Ground-state positivity for an Ising model with transverse fields on some sites on an open chain of three sites

Each site has a spin ½ with Pauli matrices X, Y, Z, and a string is a product of these. Without a trial state, bound ⟨O⟩ from below in every ground state, for
  (a) H = 2Z₁Z₂ + 2Z₂Z₃ − 3X₃
    O = −Z₂Z₃
  (b) H = Z₁Z₂ + Z₂Z₃ − X₂ − X₃
    O = −Z₁Z₂
  (c) H = 3Z₁Z₂ + 3Z₂Z₃ − 3X₁ − X₂
    O = X₂
  (d) H = Z₁Z₂ + Z₂Z₃ − 4X₂
    O = −Z₂Z₃

Lower bounds are rounded down. Percentages come from the rounded numbers as printed.

(a) No operator A can lower a ground state's energy E₀, so ⟨A†[H, A]⟩ = ⟨A†(H − E₀)A⟩ ≥ 0. Write Re for the Hermitian part. A commutator with H has mean 0 in any eigenstate. Take
  A₁ = 2X₃ − iZ₂Y₃
    [H, A₁] = 8iZ₂Y₃ − 4X₃ − 6Z₂Z₃
    Re(A₁†[H, A₁]) = −16 − 20Z₂Z₃ + 6X₃
  i[H, Z₂Y₃]/2 = 2X₃ + 3Z₂Z₃, whose mean is 0
Let W = 5Re(A₁†[H, A₁]) − 15(i[H, Z₂Y₃]/2), and compare it with O term by term:
operator | coefficient in W | in 145·O
Z₂Z₃ | 5·(−20) − 15·3 = −145 | −145
X₃ | 5·6 − 15·2 = 0 | 0
1 | 5·(−16) = −80 | 0
So 145·O = W + 80. As ⟨W⟩ ≥ 0, ⟨O⟩ ≥ 16/29 ≥ 0.5517.

Numerically (uncertified) the least mean is 0.555, of which the bound proves over 99%.

(b) Squares have nonnegative means in any state. Take
  A₁ = 4Y₁ + 3iX₁Z₂
    [H, A₁] = −8iX₁Z₂ − 6Y₁ − 6X₁Y₂
    Re(A₁†[H, A₁]) = −48 − 50Z₁Z₂ + 18X₂
  A₂ = 3Y₁ + 2iX₁Z₂ − 2Y₁X₂
    A₂†A₂ = 17 + 12Z₁Z₂ − 12X₂
Let W = 2Re(A₁†[H, A₁]) + 3A₂†A₂:
operator | in W | in 64·O
Z₁Z₂ | 2·(−50) + 3·12 = −64 | −64
X₂ | 2·18 + 3·(−12) = 0 | 0
1 | 2·(−48) + 3·17 = −45 | 0
So 64·O = W + 45. Thus ⟨O⟩ ≥ 45/64 ≥ 0.7031.

Numerically the least mean is 0.789, of which the bound proves 89%.

(c) Take
  A₁ = 6Z₂Z₃ − iY₂Z₃
    [H, A₁] = −6Z₁X₂Z₃ − 6X₂ + 12iY₂Z₃ − 2Z₂Z₃
    Re(A₁†[H, A₁]) = −24 − 6Z₁Z₂ − 6Z₂Z₃ + 74X₂
Let W = 13Re(A₁†[H, A₁]):
operator | in W | in 962·O
X₂ | 13·74 = 962 | 962
Z₁Z₂ | 13·(−6) = −78 | 0
Z₂Z₃ | 13·(−6) = −78 | 0
1 | 13·(−24) = −312 | 0
So 962·O = W + 312 + 78Z₁Z₂ + 78Z₂Z₃. As ⟨W⟩ ≥ 0 and no string's mean exceeds 1 in size, ⟨O⟩ ≥ (312 − 78 − 78)/962 = 6/37 ≥ 0.1621.

Numerically the least mean is 0.229, of which the bound proves 71%.

(d) Take
  A₁ = 4Y₃ + iZ₂X₃
    [H, A₁] = −8iZ₂X₃ − 2Y₃ − 8Y₂X₃
    Re(A₁†[H, A₁]) = −16 − 34Z₂Z₃ + 8X₂
  i[H, Y₂Z₃]/2 = Z₁X₂Z₃ + X₂ + 4Z₂Z₃, whose mean is 0
Let W = 14Re(A₁†[H, A₁]) − (i[H, Y₂Z₃]/2):
operator | in W | in 480·O
Z₂Z₃ | 14·(−34) − 4 = −480 | −480
X₂ | 14·8 − 1 = 111 | 0
Z₁X₂Z₃ | −1 | 0
1 | 14·(−16) = −224 | 0
So 480·O = W + 224 − 111X₂ + Z₁X₂Z₃. Thus ⟨O⟩ ≥ (224 − 111 − 1)/480 = 7/30 ≥ 0.2333.

Numerically the least mean is 0.447, of which the bound proves 52%.